Raising a lower bound a few operators at a time: the π and unpaired electrons of the methyleneamidogen radical with its C–H3 and C–H4 bonds stretched to 1.25 Å

The methyleneamidogen radical (CH₂N, SMILES C=[N]), with its C–H3 and C–H4 bonds stretched from 1.10 to 1.25 Å. It lies in the yz plane. Bond lengths in Å: C–N 1.21. We keep 3 electrons in 3 localized ROHF/6-31G* orbitals of the doublet, and freeze the other 12. Filled in the mean field: 1 = πx(C–N). Half filled: 2 = py(N). Empty: 3 = πx*(C–N).

Let a_p and b_p remove an up and a down electron from orbital p, and E_pq = a_p†a_q + b_p†b_q. Then H = Σ h_pq E_pq + ½ Σ (pq|rs) (E_pq E_rs − δ_qr E_ps) is defined by these rounded integrals, with h_pq = h_qp and (pq|rs) = (qp|rs) = (rs|pq). Any others are set to zero. That can drop small repulsion integrals, apart from their mean field, which we add to h. With that and the rounding, this H is only a model of the active space. Energies are in millihartree.
h11 = −1466, h22 = −1394, h33 = −1100, h13 = 153
(11|11) = 519, (11|22) = 478, (11|33) = 516, (22|22) = 599, (22|33) = 476, (33|33) = 546
(12|12) = 18, (13|13) = 153, (23|23) = 16
(11|13) = −41, (22|13) = −119, (33|13) = −20
(12|23) = −15

E₀ is the lowest energy of this finite-basis H for 3 electrons with total spin 1/2. ⟨H⟩ is linear in the moments γ_pq = ⟨E_pq⟩ and Γ(pq|rs) = ⟨E_pq E_rs⟩ − δ_qr γ_ps, the spin-free one- and two-electron reduced density matrices (RDMs). As H is real, we can take the state to be real, with γ_pq = γ_qp and Γ(pq|rs) = Γ(rs|pq) = Γ(qp|sr). Minimizing ⟨H⟩ over all values of the moments that meet a chosen set of necessary conditions is a semidefinite program, and gives a lower bound (the variational 2-RDM method, or bootstrap).

Our operators are the excitations E_pq, the triplet excitations M_pq = √6 b_p†a_q, the singlet pairs S_pq = b_q a_p + b_p a_q, the triplet pairs T_pq = √6 a_q a_p, the hole pairs S† and T†, and c_p = √2 a_p and c†. The square roots only clear fractions. Averaging a state over all directions of its spin leaves γ and Γ unchanged, so we always do so, for trial states too. Then γ and Γ determine the averages of our operators' products. Normal ordering gives
⟨E_pq†E_rs⟩ = δ_pr γ_qs + Γ(qp|rs)
⟨M_pq†M_rs⟩ = 3δ_pr γ_qs − Γ(qp|rs) − 2Γ(qs|rp)
⟨S_pq†S_rs⟩ = Γ(pr|qs) + Γ(ps|qr)
⟨T_pq†T_rs⟩ = Γ(pr|qs) − Γ(ps|qr)
For holes, add 2δ_pq w_rs + 2δ_rs w_pq − δ_ps w_rq − δ_rq w_ps to each Γ(pq|rs), where w = δ − γ.

The N-representability conditions that we impose are:
- Sum rules, two for the number of electrons and one for the total spin: R = Σ γ_pp − 3, R_pq = Σ_r Γ(pq|rr) − 2γ_pq and V = Σ Γ(pq|qp) are zero.
- Box bounds: 0 ≤ γ_pp ≤ 2, 0 ≤ Γ(pp|qq) ≤ 4, and any other γ is within ±1 and Γ within ±2.
- ⟨A†A⟩ ≥ 0 for each single operator A above.
- The square O†O has ⟨O†O⟩ ≥ 0 for every real combination O of the operators in a chosen basis, so that their moment matrix ⟨A†B⟩ is positive semidefinite. It has a block for each type of operator, and the constant 1 counts as type E. Complete blocks give the P (S, T), Q (S†, T†) and G (E, M) conditions.

This H is small enough to diagonalize, so we do that first. To make a trial state, we take the main kets of the exact lowest state, and optimize and round their amplitudes. This trial state, which we don't normalize, gives an upper bound. In its kets, pq creates the singlet pair a_p†b_q† + a_q†b_p†, pp creates a_p†b_p†, and a lone p creates a_p†.
ψ = 100|11 2⟩ − 20|33 2⟩ − 7|23 1⟩ − 3|13 2⟩
Its energy is U ≈ −2900.474, and its correlation energy, counted from its first ket, is 31. The orbitals hold 1.92, 1.00 and 0.08 electrons. By the gap we mean U minus the lower bound, and by a gain or loss a rise or fall of the lower bound. We also solve with complete blocks beforehand, and use that bound and E₀ to judge our progress and decide when to stop.

We start with an empty basis. The bound is then −3901.

At each step we look for single operators or small groups that would rule out the current minimizer, and shortlist them, mainly by cheap estimates that use ψ. We try each candidate by solving again, and keep the one that raises the bound most per operator. Those that we show or work through are picked afterwards: the winner, and a sample that favours large gains and violations. Choices are made before rounding, and ties or very near ties are broken arbitrarily. Gains, losses and computed bounds follow from the rounded gaps, so a very small gain or loss shows as zero. Moments, matrix entries, weights and other diagnostics are each rounded from unrounded values, so they can disagree in the last digits, or show as zero when small. Numbers are computed in floating point unless they are called proved. Proved bounds are rounded outwards, and the windows between them come from the printed numbers, as do percentages. By the minimizer we mean the optimal moments, taken near their analytic centre if they aren't unique.

The dual solution is a certificate: it writes ⟨H⟩ as the bound plus nonnegative terms, such as weighted squares. A term's slack is its value in ψ, so the slacks add up to the gap and show where the bound, or ψ, falls short. In a tight certificate, an operator's square can therefore have a large weight only if the operator nearly annihilates ψ. A certificate's split into squares isn't unique, so squares that we quote in different places can come from different splits. In tables, O combines the new operators, and perhaps some already in the basis, so that its square has a negative average at the minimizer.

Step 1. The gap is 1001. We try 22 candidates, and show 6.
Terms with most slack, taking at most one from each block: 153(2 + Γ(13|13)) has 248; 118(2 − Γ(13|22)) has 235; 80(2 + Γ(13|33)) has 160.
The off-diagonal moments that lower the minimizer's energy most, relative to ψ, are Γ(13|22) = 2 (0.01 in ψ; coefficient −238 in ⟨H⟩, counting every term with this moment), γ13 = −1 (0.01 in ψ; coefficient 306 in ⟨H⟩) and Γ(13|13) = −2 (−0.38 in ψ; coefficient 153 in ⟨H⟩).
add | O | ⟨O†O⟩ | in ψ | gain
E13, E31, E33 | E33 + 0.9 E13 + 0.8 E31 | −10 | 0.9 | 486
E31, E33 | E33 + 0.7 E31 | −3.2 | 1.1 | 209
M11, M13, M33 | M13 − 0.9 M33 − 0.4 M11 | −13 | 0.3 | 524
M21, M23 | M23 + 0.8 M21 | −12 | 1.8 | 333
S11, S13, S33 | S13 + S33 + 0.7 S11 | −17 | 1.0 | 629
S12†, S23† | S12† − 0.9 S23† | −8.2 | 0.62 | 221
We keep S11, S13 and S33. To see why S33 and S11 go together, note that S33|33 2⟩ = S11|11 2⟩. These kets have amplitudes −20 and 100 in ψ, so they cancel in S33 + 0.2 S11. Its square averages to 0 in ψ, against 0.15 for S33 alone. The new certificate has S11 in the square of S33 + 0.46 S13 + 0.3 S11, with weight 129, and its cross terms with S11 supply all of the coefficient 153 of Γ(13|13) in ⟨H⟩.

Step 2. The gap is 372. We try 22 candidates.
As a check, we then solve for each operator not yet in block S, with these gains: S12 → 0; S22 → 126; S23 → 0.
The best of these is also the best of our candidates. We keep S22, which takes a singlet pair from py(N). The new certificate has S22 in the square of S22 − 0.24 S13 + 0.14 S11 + 0.13 S33, with weight 31, and its cross terms with S22 supply all of the coefficient −30 of Γ(12|32) in ⟨H⟩.

Step 3. The gap is 246.1. We try 22 candidates, and show 7.
The minimizer has γ13 = 0.92 (0.01 in ψ; coefficient 306 in ⟨H⟩), γ33 = 0.11 and Γ(13|31) = −0.07. For O = E13 − 0.6,
⟨O†O⟩ = [γ33 + Γ(13|31)] + 0.36 − 1.2γ13 = 0.04 + 0.36 − 1.10 = −0.70, against 0.43 in ψ.
Adding the constant and E13 gains 84.2.
Other candidates:
add | O | ⟨O†O⟩ | in ψ | gain
E13, E22 | E13 − 0.8 E22 | −2.5 | 0.70 | 146.9
E21, E23 | E23 − 0.9 E21 | −4.4 | 0.61 | 77.0
M12, M32 | M12 + 0.8 M32 | −7.7 | 1.7 | 168.3
M13, M22 | M13 + 0.8 M22 | −7.7 | 1.8 | 79.1
S12†, S23† | S12† − 0.9 S23† | −4.8 | 0.62 | 85.0
T12†, T23† | T12† − 0.6 T23† | −2.1 | 1.0 | 59.8
We keep M12 and M32. The new certificate has M32 in the square of M12 + 0.43 M32, with weight 49, and its cross terms with M32 supply −85 of the coefficient −238 of Γ(13|22) in ⟨H⟩.

Step 4. The gap is 77.8. We try 22 candidates, and show 9.
Slack in each block or other part of the certificate, leaving out any that rounds to zero: box bounds 28, single operators 8, M 27, S 15.
Terms with most slack: the square of M12 + 0.43 M32 with weight 49 has 26; 12(2 + Γ(12|23)) has 26; the square of S33 + 0.95 S13 + 0.49 S11 + 0.27 S22 with weight 46 has 15.
(a) The minimizer has Γ(12|23) = −2 (0.12 in ψ; coefficient −30 in ⟨H⟩), Γ(13|22) = 1.72 (0.01 in ψ; coefficient −238 in ⟨H⟩), Γ(11|22) = 1.84, Γ(12|21) = −0.95, Γ(22|33) = 0 and Γ(23|32) = 0. For O = T23 + 0.7 T12,
⟨O†O⟩ = [Γ(22|33) − Γ(23|32)] + 0.49[Γ(11|22) − Γ(12|21)] + 1.4[Γ(12|23) − Γ(13|22)] = 0.00 + 1.37 − 5.21 = −3.84, against 1.7 in ψ.
Adding T12 and T23 gains 28.8.
(b) The minimizer has γ13 = 0.81 (0.01 in ψ; coefficient 306 in ⟨H⟩), γ11 = 1.77, γ33 = 0.12, Γ(11|11) = 1.59, Γ(11|13) = −0.15, Γ(11|33) = 0.12 and Γ(13|31) = −0.09. For O = M13 − 0.9 M11,
⟨O†O⟩ = [3γ33 − 2Γ(11|33) − Γ(13|31)] + 0.81[3γ11 − 3Γ(11|11)] − 1.8[3γ13 − 3Γ(11|13)] = 0.21 + 0.44 − 5.18 = −4.53, against 0.27 in ψ.
Adding M11 and M13 gains 38.3, though neither helps alone.
(c) The minimizer has γ13 = 0.81 (0.01 in ψ; coefficient 306 in ⟨H⟩) and Γ(12|12) = −0.78 (0.00 in ψ; coefficient 18 in ⟨H⟩). For A = S11†, B = S13† and C = S22†,
⟨A†A⟩ = 4 − 4γ11 + 2Γ(11|11) = 0.09
⟨A†B⟩ = −2γ13 + 2Γ(11|13) = −1.90, ⟨B†B⟩ = 2 − γ11 − γ33 + Γ(11|33) + Γ(13|31) = 0.14
⟨A†C⟩ = 2Γ(12|12) = −1.57, ⟨B†C⟩ = 2Γ(12|32) = 0.14, ⟨C†C⟩ = 4 − 4γ22 + 2Γ(22|22) = 0.32
So O = A + 0.8B + 0.6C has ⟨O†O⟩ = −4.5, against 0.16 in ψ.
Adding S11†, S13† and S22† gains 48.8.
Gains from other candidates: E12 and E32 → 19.1; E13 and E22 → 34.2; M21 → 10.4; M23 → 8.5; S11† and S13† → 41.7; T12† and T23† → 11.2.
We keep S11† and S13†.

If a square averages to −v at the minimizer, forcing it up to zero should raise the bound by about kv²/2, where k is its stiffness. A new operator often gains more than that, since it allows other squares too. One extra solve gives the stiffness of every square: 1/k = gᵀ(∇²Φ)⁻¹g, where g is the gradient of that average with respect to the independent moments, and Φ = −μ Σ log det is the interior-point solver's barrier, summed over the blocks and scalar inequalities, at the central path's point with μ = gap/200. These estimates can be a poor guide, so we leave them out at steps where box bounds account for much of the gap, and out of a step's table, or its set of worked examples, if that has an estimate far above the gap.

Step 5. The gap is 36.1. We try 15 candidates, and show 8.
Slack by part: box bounds 1.6, single operators 6.8, M 16.7, S 10.0, S† 1.0.
Off the diagonal, the energy is lowered most by Γ(12|23) = 1.17 (0.12 in ψ; coefficient −30 in ⟨H⟩), Γ(13|31) = −0.13 (−0.01 in ψ; coefficient 153 in ⟨H⟩), Γ(13|13) = −0.48 (−0.38 in ψ; coefficient 153 in ⟨H⟩) and γ13 = −0.03 (0.01 in ψ; coefficient 306 in ⟨H⟩).
The minimizer has Γ(13|31) = −0.13 (−0.01 in ψ; coefficient 153 in ⟨H⟩), Γ(13|13) = −0.48 (−0.38 in ψ; coefficient 153 in ⟨H⟩), γ11 = 1.84 and γ33 = 0.13. For O = E13 + 0.3 E31,
⟨O†O⟩ = [γ33 + Γ(13|31)] + 0.09[γ11 + Γ(13|31)] + 0.6Γ(13|13) = 0.000 + 0.154 − 0.288 = −0.134, against 0.019 in ψ.
Adding E13 and E31 would give the enlarged matrix the lowest eigenvalue −0.12, whose eigenvector's square has stiffness 950, which suggests a gain of 6.8. They gain 4.6.
Other candidates:
add | lowest eigenvector of the enlarged matrix | eigenvalue −v | eigenvector's square in ψ | k | kv²/2 | gain
E12, E21 | 0.9 E12 + 0.5 E21 | −0.28 | 0.27 | 380 | 15 | 5.1
M13, M22 | 0.8 M13 + 0.5 M22 | −1.2 | 0.84 | 13 | 9.4 | 10.2
M21 | 0.9 M12 − 0.4 M21 + 0.2 M32 | −0.93 | 0.77 | 31 | 13 | 8.3
S12, S23 | 0.8 S23 − 0.6 S12 | −0.79 | 0.23 | 64 | 20 | 20.3
S22† | 0.7 S11† + 0.7 S22† + … | −1.1 | 0.08 | 40 | 24 | 7.1
S33† | 0.9 S11† + 0.2 S13† + 0.2 S33† | −0.12 | 0.006 | 1100 | 7.9 | 4.3
T12†, T23† | 0.9 T12† − 0.4 T23† | −0.28 | 0.39 | 130 | 5.1 | 7.5
We keep S12 and S23. Note that S23|23 1⟩ = −2 S12|11 2⟩ and S23|13 2⟩ = S12|11 2⟩. In ψ, |23 1⟩, |13 2⟩ and |11 2⟩ have amplitudes −7, −3 and 100, so they cancel in S23 − 0.11 S12. Its square averages to 0.034 in ψ, against 0.050 for S23 alone. The new certificate has S12 in the square of S23 − 0.3 S12, with weight 49, and its cross terms with S12 supply all of the coefficient −30 of Γ(12|23) in ⟨H⟩.

Step 6. The gap is 15.81. We try 16 candidates, and show 8.
The minimizer has Γ(13|22) = 0.25 (0.01 in ψ; coefficient −238 in ⟨H⟩), Γ(13|13) = −0.50 (−0.38 in ψ; coefficient 153 in ⟨H⟩), Γ(13|31) = −0.06 (−0.01 in ψ; coefficient 153 in ⟨H⟩), γ11 = 1.89, γ22 = 0.97, γ33 = 0.14 and Γ(22|22) = 0.02. For O = E13 − 0.3 E22 + 0.3 E31,
⟨O†O⟩ = [γ33 + Γ(13|31)] + 0.09[γ22 + Γ(22|22)] + 0.09[γ11 + Γ(13|31)] − 0.78Γ(13|22) + 0.6Γ(13|13) = 0.080 + 0.089 + 0.165 − 0.195 − 0.300 = −0.161, against 0.10 in ψ.
Adding E13, E22 and E31 would give eigenvalue −0.14 and stiffness 250, so we expect 2.5. They gain 5.37.
Other candidates:
add | eigenvector | −v | in ψ | k | kv²/2 | gain
E12, E21 | E12 + 0.2 E21 | −0.043 | 0.086 | 340 | 0.31 | 0.45
E13, E31 | E13 + 0.3 E31 | −0.055 | 0.0078 | 2200 | 3.3 | 2.44
M13, M31 | M13 − 0.3 M31 | −0.12 | 0.037 | 330 | 2.4 | 3.59
S22† | 0.7 S11† + 0.7 S22† + 0.1 S13† | −0.30 | 0.085 | 19 | 0.86 | 1.13
S22†, S33† | 0.8 S11† + 0.5 S22† + 0.3 S13† + 0.2 S33† | −0.46 | 0.010 | 36 | 3.8 | 9.23
S33† | 0.8 S11† + 0.5 S13† + 0.3 S33† | −0.28 | 0.038 | 120 | 4.7 | 7.41
T12, T23 | T23 + 0.08 T12 | −0.018 | 0.15 | 850 | 0.14 | 0.28
We keep S33†, which puts a singlet pair into πx*(C–N). Note that S11†|33 2⟩ = S33†|11 2⟩. These kets have amplitudes −20 and 100 in ψ, so they cancel in S11† + 0.2 S33†. Its square averages to 0 in ψ, against 0.15 for S11† alone. The new certificate has S33† in the square of S11† + 0.34 S13† + 0.22 S33†, with weight 64, and its cross terms with S33† supply 56 of the coefficient 153 of Γ(13|13) in ⟨H⟩.

Step 7. The gap is 8.40. We try 13 candidates, and show 7.
Terms with most slack: the square of S23 − 0.27 S12 with weight 56 has 2.9; the square of S12† with weight 54 has 2.6; the square of M33 with weight 30 has 0.6.
Off the diagonal, the energy is lowered most by γ13 = −0.013 (0.008 in ψ; coefficient 306 in ⟨H⟩), Γ(13|13) = −0.42 (−0.38 in ψ; coefficient 153 in ⟨H⟩) and Γ(12|23) = 0.25 (0.12 in ψ; coefficient −30 in ⟨H⟩).
The minimizer has Γ(12|12) = −0.23 (0.00 in ψ; coefficient 18 in ⟨H⟩), γ11 = 1.91, γ22 = 1, Γ(11|11) = 1.91 and Γ(22|22) = 0.03. For O = S22† + 0.9 S11†,
⟨O†O⟩ = [4 − 4γ22 + 2Γ(22|22)] + 0.81[4 − 4γ11 + 2Γ(11|11)] + 3.6Γ(12|12) = 0.06 + 0.15 − 0.83 = −0.62, against 0.12 in ψ.
Adding S22† would give eigenvalue −0.40 and stiffness 37, so we expect 3.0. It gains 1.82.
Other candidates:
add | eigenvector | −v | in ψ | k | kv²/2 | gain
E12, E21 | E12 + 0.2 E21 | −0.041 | 0.10 | 970 | 0.82 | 1.02
E12, E21, E32 | E12 − 0.2 E32 + 0.2 E21 | −0.10 | 0.086 | 1300 | 6.5 | 3.20
E13, E31 | E13 + 0.2 E31 | −0.013 | 0.0008 | 4800 | 0.41 | 0.52
M11, M33 | 0.7 M11 − 0.7 M33 | −0.013 | 0.014 | 2300 | 0.19 | 0.36
M13, M22, M31 | M13 − 0.2 M31 + 0.1 M22 | −0.063 | 0.016 | 5700 | 11 | 5.61
M13, M31 | M13 − 0.2 M31 | −0.014 | 0.016 | 4300 | 0.42 | 0.52
We keep M13, M22 and M31. Note that M13|33 2⟩ = −M31|11 2⟩. These kets have amplitudes −20 and 100 in ψ, so they cancel in M13 − 0.2 M31. Its square averages to 0.015 in ψ, against 0.24 for M13 alone. The new certificate has M31 in the square of M13 − 0.19 M31 + 0.08 M22, with weight 110, and its cross terms with M31 supply 125 of the coefficient 153 of Γ(13|13) in ⟨H⟩.

Step 8. The gap is 2.789. We try 9 candidates, and show 6.
Slack by part: single operators 0.41, M 0.39, S 1.99.
Terms with most slack: the square of S22 + 0.18 S11 − 0.17 S13 + 0.17 S33 with weight 26 has 2.0.
The minimizer has Γ(12|12) = −0.27 (0.00 in ψ; coefficient 18 in ⟨H⟩), γ11 = 1.91, γ22 = 1.02, Γ(11|11) = 1.91 and Γ(22|22) = 0.04. For O = S22† + 0.9 S11†,
⟨O†O⟩ = [4 − 4γ22 + 2Γ(22|22)] + 0.81[4 − 4γ11 + 2Γ(11|11)] + 3.6Γ(12|12) = 0.00 + 0.15 − 0.97 = −0.82, against 0.12 in ψ.
Adding S22† would give eigenvalue −0.49 and stiffness 20, so we expect 2.4. It gains 2.172.
Other candidates:
add | eigenvector | −v | in ψ | k | kv²/2 | gain
E12, E21 | E12 + 0.3 E21 | −0.047 | 0.12 | 250 | 0.28 | 0.093
E12, E21, E32 | E12 + 0.3 E21 − 0.1 E32 | −0.064 | 0.10 | 270 | 0.55 | 0.195
M11 | 0.7 M11 − 0.7 M13 + 0.1 M31 − 0.07 M22 | −0.038 | 0.016 | 1200 | 0.87 | 0.870
M21 | M12 − 0.3 M21 + 0.06 M32 | −0.025 | 0.32 | 35 | 0.011 | 0.010
S12†, S23† | S12† − 0.2 S23† | −0.023 | 0.034 | 460 | 0.12 | 0.047
We keep S22†, which puts a singlet pair into py(N). The new certificate has S22† in the square of S22† − 0.55 S13† + 0.16 S11† + 0.03 S33†, with weight 23, and its cross terms with S22† supply 15 of the coefficient 18 of Γ(12|12) in ⟨H⟩.

With 15 operators added, the bound is −2901.091 and the gap is 0.617. We stop here, because little is left to gain in this way.

To judge what completing one block would gain, we can add up kv²/2 over the negative eigenvectors that it would have at the last minimizer:
block | lowest eigenvalue | Σ kv²/2 | gain
E | −0.019 | 0.12 | 0.051
M | −0.011 | 0.21 | 0.195
S† | −0.020 | 0.12 | 0.041
T | 0 | 0 | 0.000
T† | 0 | 0 | 0.000
Completing every block, which gives all of P, Q and G, would leave a gap of 0.421. Adding the T1 and T2 conditions as well, ⟨O†O + OO†⟩ ≥ 0 for every cubic O, would leave 0.023.

A cheaper search takes the candidate with the highest score per operator at each step, without trying the others. Let −v be the lowest eigenvalue that the candidate's block would have at the minimizer, and s the average in ψ of that eigenvector's square. To offset the factors √6, we divide the violations in blocks M, T and T† by 3 before comparing them. From the same start, each score picks up to 14 operators, and stops sooner if it finds no candidate that fits. These are its picks, and the gap after each:
By the violation v: S11, S13 and S33 → 372; S22 → 246.1; S12 and S23 → 129.0; S11† and S13† → 15.81; S22† → 14.86; S33† → 6.58; S12† and S23† → 4.21; M11 and M13 → 4.20.
By the relative violation v/(v + s): S13 and S22 → 941; S33 → 683; S11 → 246.1; S13† and S22† → 245.4; S11† → 81.6; S33† → 59.0; S12† and S23† → 6.80; S12 and S23 → 4.21; M13 and M31 → 4.20.
By their product v²/(v + s): S11, S22 and S33 → 665; S13 → 246.1; S12 and S23 → 129.0; S11† and S13† → 15.81; S33† → 8.40; S22† → 6.58; S12† and S23† → 4.21; M13 and M31 → 4.20.
The search above left 2.789 after 14 operators.

For a proof in whole numbers, we take the conditions that we chose, and leave out operators or split blocks wherever that loses little. We then search for whole numbers near their sum-of-squares certificate for 40⟨H⟩, by lattice reduction and simulated annealing, having found nothing good enough for 10⟨H⟩ or 20⟨H⟩. Each Gram matrix Z below is given by its lower triangle. It is positive semidefinite, since in Gaussian elimination every pivot is positive, and so Σ Z_AB ⟨A†B⟩ ≥ 0.

M13: 4621
M31: −894 173
M22: 372 −72 30
Pivots: 4621, 0.04, 0.03

S13: 4989
S33: 1553 597
S22: 0 138 286
S11: 287 116 33 23
Pivots: 4989, 114, 118, 0.23

S13†: 5285
S22†: −300 667
S11†: 1123 147 321
S33†: 277 22 73 17
Pivots: 5285, 650, 14, 0.03

Single squares, with |O|² = O†O: 80|S12†|²
Sum rules: −33766 R + 9372 R11 − 8920 R13 + 9668 R22 + 9372 R33 + 320 V
Subtract the averages of all these from 40⟨H⟩. For example, these coefficients of 40⟨H⟩ split as follows:
γ13: 12240 = −5600 (S†) + 17840 (sum rules)
Γ(12|21): 720 = 80 (single squares) + 640 (sum rules)
Γ(12|23): −1200 = −1200 (M)
Γ(13|13): 6120 = 5364 (M) + 464 (S) + 292 (S†)
Γ(13|22): −9520 = −600 (M) − 8920 (sum rules)
The remainder is −116048 + 1210Γ(11|33) + 176Γ(22|22), which by the box bounds is at least −116048.
So E₀ ≥ −116048/40. The computed bound was −2901.091, so this shorter proof gives up 0.109.

With the trial state, we have proved −2901.200 ≤ E₀ ≤ −2900.474, a window of 0.726, or 2.3% of ψ's correlation energy. Our earlier diagonalization gave E₀ ≈ −2900.497, so the lower bound is off by 0.703 and the upper by 0.023.